Chiral Rabi model with a Stark term and a cross-Kerr term: which of two sectors lies lower

A doublet (σz = ±1, σ₊ = σ₋† = |↑⟩⟨↓|) couples to untruncated oscillators a and b. In units of a's quantum,
H = a†a + 0.75b†b + 0.25σz − 0.1σz a†a + 0.25a†a b†b + 0.2(aσ₊ + a†σ₋) + 0.2(b†σ₊ + bσ₋).
E₁ is the lowest energy among the states that H connects to |0,0,↑⟩ (no quanta in a, none in b), and E₂ the same for |0,1,↓⟩. Enclose E₂ − E₁.

Bounds are rounded outwards (lower ones down, upper ones up), and pivots are rounded down. Gaps come from the printed numbers.

First sector. bσ₋ annihilates |0,0,↑⟩, and a†σ₋ and b†σ₊ alternately generate |0,0,↑⟩, |1,0,↓⟩, |1,1,↑⟩, |2,1,↓⟩, |2,2,↑⟩, …. In this chain d(n) = ⟨n|H|n⟩ and β(n) = ⟨n−1|H|n⟩², counting sites from 0.
|j,j,↑⟩: d(2j) = j + 0.75j + 0.25 − 0.1j + 0.25j² = 0.25j² + 1.65j + 0.25, β(2j) = 0.04j.
|j+1,j,↓⟩: d(2j+1) = (j+1) + 0.75j − 0.25 + 0.1(j+1) + 0.25j(j+1) = 0.25j² + 2.1j + 0.85, β(2j+1) = 0.04(j+1).
Thus d = 0.25, 0.85, 2.15, 3.2, 4.55, 6.05, 7.45, 9.4, … and β = 0, 0.04, 0.04, 0.08, 0.08, 0.12, 0.12, 0.16, ….

Second sector. aσ₊ annihilates |0,1,↓⟩, and b†σ₊ and a†σ₋ alternately generate |0,1,↓⟩, |0,2,↑⟩, |1,2,↓⟩, |1,3,↑⟩, |2,3,↓⟩, ….
|j,j+1,↓⟩: d(2j) = j + 0.75(j+1) − 0.25 + 0.1j + 0.25j(j+1) = 0.25j² + 2.1j + 0.5, β(2j) = 0.04j.
|j,j+2,↑⟩: d(2j+1) = j + 0.75(j+2) + 0.25 − 0.1j + 0.25j(j+2) = 0.25j² + 2.15j + 1.75, β(2j+1) = 0.04(j+2).
Thus d = 0.5, 1.75, 2.85, 4.15, 5.7, 7.05, 9.05, 10.45, … and β = 0, 0.08, 0.04, 0.12, 0.08, 0.16, 0.12, 0.2, ….

In the first sector, ψ = (20, −6, 1) has Σψ² = 437 and Σdψ² = 100 + 30.6 + 2.15 = 132.75, and the links subtract 2(120√0.04 + 6√0.04) ≥ 50.4, so ⟨H⟩ ≤ (132.75 − 50.4)/437 ≤ 0.189. For any weight q > 0, a link can lower the energy by at most qψ(n)² + (β/q)ψ(n−1)², by a completed square. So H ≥ diag R, with R(n) = d(n) − q(n) − β(n+1)/q(n+1) and q(0) = 0. In the second sector, q(2j) = 2j and q(2j+1) = j+2 give
R(2j) = 0.25j² + 2.1j + 0.5 − 2j − 0.04 = 0.25j² + 0.1j + 0.46,
R(2j+1) = 0.25j² + 2.15j + 1.75 − (j+2) − 0.02 = 0.25j² + 1.15j − 0.27.
Beyond site 3, R(n) ≥ R(4) = 1.66 ≥ x = 0.437, so there the pivots of H − x, eliminated inwards by p(n) = d(n) − x − β(n+1)/p(n+1), are at least q(n). From q(4) = 4, rounding down:
p(3): 3.713 − 0.08/4 → 3.693
p(2): 2.413 − 0.12/3.693 → 2.38
p(1): 1.313 − 0.04/2.38 → 1.296
p(0): 0.063 − 0.08/1.296 → 0.001
All are positive, so E₂ ≥ 0.437 > 0.189 ≥ E₁.

Conversely, for E₂, ψ = (10, −2) has Σψ² = 104 and Σdψ² = 50 + 7 = 57, and the links subtract 2(20√0.08) ≥ 11.31, so ⟨H⟩ ≤ (57 − 11.31)/104 ≤ 0.44. For E₁, q(2j) = 1.25j and q(2j+1) = 1.25(j+1) give
R(2j) = 0.25j² + 1.65j + 0.25 − 1.25j − 0.032 = 0.25j² + 0.4j + 0.218,
R(2j+1) = 0.25j² + 2.1j + 0.85 − 1.25(j+1) − 0.032 = 0.25j² + 0.85j − 0.432.
Beyond site 3, R(n) ≥ R(4) = 2.018 ≥ x = 0.186, and from q(4) = 2.5:
p(3): 3.014 − 0.08/2.5 → 2.982
p(2): 1.964 − 0.08/2.982 → 1.937
p(1): 0.664 − 0.04/1.937 → 0.643
p(0): 0.064 − 0.04/0.643 → 0.001
Hence 0.248 ≤ E₂ − E₁ ≤ 0.44 − 0.186 = 0.254.

With more digits, and the two gaps' sum relative to the splitting of about 0.251:
last site kept | E₁ | E₂ | both gaps/splitting | decided | time
1 | [0.1866, 0.1895] | [0.43807, 0.43898] | 0.015 | yes | 6 ms
2 | [0.187657, 0.187688] | [0.438219, 0.438233] | 1.8e-4 | yes | 8 ms
3 | [0.18766273, 0.18766301] | [0.438222308, 0.438222365] | 1.3e-6 | yes | 10 ms
So 0.25055929 ≤ E₂ − E₁ ≤ 0.25055964 from the last row, against 0.25 without the coupling. The last row's upper states have ⟨a†a⟩ ≈ 0.0894, ⟨b†b⟩ ≈ 9.53e-4 and ⟨σz⟩ ≈ 0.823, against ⟨a†a⟩ ≈ 3.24e-4, ⟨b†b⟩ ≈ 1.05 and ⟨σz⟩ ≈ −0.909 (uncertified).

With the couplings scaled by λ:
λ | E₂ − E₁
0.25 | [0.250, 0.251]
0.5 | [0.250, 0.251]
0.75 | [0.250, 0.251]
1 | [0.250, 0.251]
1.25 | [0.249, 0.250]
1.5 | [0.247, 0.248]
2 | [0.240, 0.241]